Bazley's bounds for two particles in a three-dimensional trap, with dipolar repulsion

Two particles in ℝ³ have H = ½(p₁² + p₂² + r₁² + r₂²) + V in oscillator units, with V = 200/r³ at distance r. E is the lowest level with relative angular momentum 4 (as for bosons) and an unexcited centre of mass.

Bounds are rounded outwards (lower ones down, upper ones up). Gaps come from the printed numbers.

Write the state as f(r) times the free r⁴ exp(−r²/4). On f, H = 7 + K + V, and means ⟨…⟩ have the weight r¹⁰ exp(−r²/2). Here Krᵏ = k rᵏ − k(k + 9) rᵏ⁻², so Kr² = −22 + 2r² and Kr⁴ = −52r² + 4r⁴. ⟨Krᵏ⟩ = 0 and ⟨r⟩ = μ = (256/63)√(2/π) ≈ 3.242198 give ⟨r⁻³⟩ = (1/80)μ, ⟨r⁻¹⟩ = (1/10)μ, ⟨r²⟩ = 11, ⟨r³⟩ = 12μ, ⟨r⁴⟩ = 143, ⟨r⁵⟩ = 168μ, ⟨r⁶⟩ = 2145, ⟨r⁷⟩ = 2688μ, ⟨r⁸⟩ = 36465, ⟨r⁹⟩ = 48384μ and ⟨r¹¹⟩ = 967680μ.

K has eigenfunctions f₀ = 1, f₁ = 1 − (1/11)r² and f₂ = 1 − (2/11)r² + (1/143)r⁴, at 0, 2 and 4, and ⟨f₁²⟩ = ⟨1 − (2/11)r² + (1/121)r⁴⟩ = 1 − 2 + 13/11 = 2/11 and ⟨f₂²⟩ = ⟨1 − (4/11)r² + (74/1573)r⁴ − (4/1573)r⁶ + (1/20449)r⁸⟩ = 1 − 4 + 74/11 − 60/11 + 255/143 = 8/143. If P projects on the first n, Schwarz's inequality gives Bazley's V ≥ P(PV⁻¹P)⁻¹P. K plus this smaller operator is an n × n matrix with all other levels untouched, so its levels are lower bounds. V⁻¹ = r³/200 needs
⟨f₀|r³|f₀⟩ = ⟨r³⟩ = 12μ
⟨f₀|r³|f₁⟩ = ⟨r³ − (1/11)r⁵⟩ = 12μ − (168/11)μ = −(36/11)μ
⟨f₁|r³|f₁⟩ = ⟨r³ − (2/11)r⁵ + (1/121)r⁷⟩ = 12μ − (336/11)μ + (2688/121)μ = (444/121)μ
⟨f₀|r³|f₂⟩ = ⟨r³ − (2/11)r⁵ + (1/143)r⁷⟩ = 12μ − (336/11)μ + (2688/143)μ = (36/143)μ
⟨f₁|r³|f₂⟩ = ⟨r³ − (3/11)r⁵ + (37/1573)r⁷ − (1/1573)r⁹⟩ = 12μ − (504/11)μ + (99456/1573)μ − (48384/1573)μ = −(2124/1573)μ
⟨f₂|r³|f₂⟩ = ⟨r³ − (4/11)r⁵ + (74/1573)r⁷ − (4/1573)r⁹ + (1/20449)r¹¹⟩ = 12μ − (672/11)μ + (198912/1573)μ − (193536/1573)μ + (967680/20449)μ = (33708/20449)μ.
Normalized, V⁻¹ ≈ [[0.1945, −0.1244, 0.01725], [−0.1244, 0.3272, −0.2170], [0.01725, −0.2170, 0.4777]], which is inverted before rounding.
n = 1 gives the level 200/(12μ) ≈ 5.141, but f₁ stays at 2, so only E − 7 ≥ 2.
For n = 2, inverting and adding K gives [[6.7929, 2.5834], [2.5834, 6.0390]], with lowest eigenvalue 6.41595 − √(0.37695² + 2.5834²) ≈ 3.805 < 4, so E − 7 ≥ 3.805.
For n = 3, inverting and adding K gives [[7.438, 3.794, 1.455], [3.794, 8.311, 2.731], [1.455, 2.731, 7.282]], with lowest eigenvalue 3.824 < 6, so E − 7 ≥ 3.823.

From above, ⟨1/r³ − (1/11)/r⟩ = (1/80)μ − (1/110)μ = (3/880)μ and ⟨1/r³ − (2/11)/r + (1/121)r⟩ = (1/80)μ − (1/55)μ + (1/121)μ = (5/1936)μ give the Ritz matrix [[8.105, 5.184], [5.184, 11.211]], with lowest eigenvalue 9.658 − √(1.553² + 5.184²) ≈ 4.246. Here are the bounds on E − 7, with gaps relative to V's shift of this level, about 3.82.
n | lower | upper | gap
1 | 2.000 | 8.106 | 160%
2 | 3.805 | 4.247 | 12%
4 | 3.82435 | 3.82521 | 0.023%
8 | 3.8246520 | 3.8246557 | 9.7×10⁻⁵%
16 | 3.8246544149 | 3.8246544177 | 7.3×10⁻⁸%
Altogether 10.8246544149 ≤ E ≤ 10.8246544177.